Delsarte–Yudin bounds for 92 axes on ℝP⁷ with the image-screened repulsion 1/r − 1/√(r² + 0.64)

N = 92 undirected axes in ℝ⁸ act as classical particles. Two at an angle θ have the distance r = sin θ. The energy E sums 1/r − 1/√(r² + 0.64) over all 4186 pairs, and E₀ is its minimum.

Bounds are rounded outwards (lower ones down, upper ones up). Gaps come from the printed bounds.

Write 1/r − 1/√(r² + 0.64) as f(t), with t = cos²θ. The zonal polynomials of ℝP⁷ are P₁ = (8t − 1)/7, P₂ = (40t² − 20t + 1)/21, P₃ = (896t³ − 840t² + 180t − 5)/231, P₄ = (3840t⁴ − 5376t³ + 2240t² − 280t + 5)/429, … By the addition theorem, each structure factor S_k = 1 + (1/46) Σ_pairs P_k(t) is a sum of squares. For h = Σ c_k P_k,
E = 4232 c₀ − 46 h(1) + Σ_pairs (f − h) + 46 Σ_(k≥1) c_k S_k,
so E₀ ≥ 4232 c₀ − 46 h(1) if h ≤ f and c₁, c₂, … ≥ 0.

Where should h touch f? The uniform moments are ⟨t^j⟩ = 1/8, 3/80, 1/64, … If S₁ to S_m vanished, a particle's 91 partners would have Σ t^j = 92⟨t^j⟩ − 1 = 21/2, 49/20, 7/16, … up to j = m. Rule m, the Gauss or Radau quadrature for these sums, puts w partners at each root t of a polynomial. As f's derivatives are nonnegative, its Hermite interpolant there is an h ≤ f. Each has c_k ≥ 0, and proves E₀ ≥ 46 Σ w f. The last column is the rule's own 1 + Σ w P_(m+1)(t), which no real configuration can make negative. All entries are calculated from the unrounded t and w.
m | polynomial | t (w) | f(t) | lower bound | S_(m+1)
1 | 26t − 3 | 3/26 (91) | 0.2533 | 1060.4 | −2.4
2 | t(30t − 7) | 0 (46), 7/30 (45) | 0.2191, 0.2989 | 1082.469 | 0.52
At m = 3, 80t² − 10t − 1 has a root outside (0, 1). Rule 2 has S₄ = 2.0, S₅ = 0.21, S₆ = 1.3, S₇ = 0.98, S₈ = 0.95, and nothing negative up to k = 14, so by duality those degrees add nothing.

For an explicit h of degree 2, round the nodes to 0, 0.25, 0.25 (doubled where h is tangent). Calculated unrounded and shown to 6 decimals, f's divided differences are
order 0: 0.219131, 0.306512, 0.306512
order 1: 0.349522, 0.464696
order 2: 0.460699
h = 0.219131 + 0.349522t + 0.460699t(t − 0.25)
= 0.219131 + 0.234347t + 0.460699t²
= 0.265701 + 0.406609 P₁ + 0.241867 P₂.
Here f − h = t(t − 0.25)² f⁽³⁾(ξ)/6 ≥ 0, h(1) = 0.914177 and E₀ ≥ 1082.39.

The best of 1000 numerical descents has, numerically, 3 kinds of site (56 + 28 + 8). Its pairs lie at t = 0 (×1106), 0.002 (×168), 0.003 (×840), 0.170 (×280), 0.193 (×280), 0.235 (×840), 0.248 (×56), 1/4 (×168), 0.254 (×28), 0.280 (×420), where f = 0.2191, 0.2196, 0.2200, 0.2727, 0.2818, 0.2998, 0.3056, 0.3065, 0.3083, 0.3211 (at the unrounded t). Its verified energy gives 1082.469 ≤ E₀ ≤ 1083.321. Random positions average 1132.66, so the correlation energy (the amount that the upper bound saves) is 49.34. Relative to the correlation energy, the gap is 46% at degree 1 and 1.7% at 2.

Of the remaining gap of 0.852, Σ (f − h) supplies 44.1% (all shares are uncertified, and from unrounded values). Here the trial's pairs are assigned to the relaxed optimum's nearest shell in t:
r | partners, relaxed | partners, trial | share of gap
0.876 | 45.0 | 45.04 | 35.6%
1.000 | 46.0 | 45.96 | 8.5%
The S_k supply 55.9%. Forbidding P_k at degree 2 adds the last column to the relative gap. A 0 means zero within the solvers' tolerance.
k | c_k | relaxed S_k | trial S_k | share of gap | loss
1 | 0.402 | 0 | 0.0021 | 4.7% | 335%
2 | 0.232 | 0 | 0.041 | 51.2% | 45%

No slack term can exceed the gap, so a ground state has every r ≥ 0.36 (by interval bounds on the last f − h; the trial's least is 0.848) and S₁ ≤ 0.852/(46c₁) ≤ 0.047.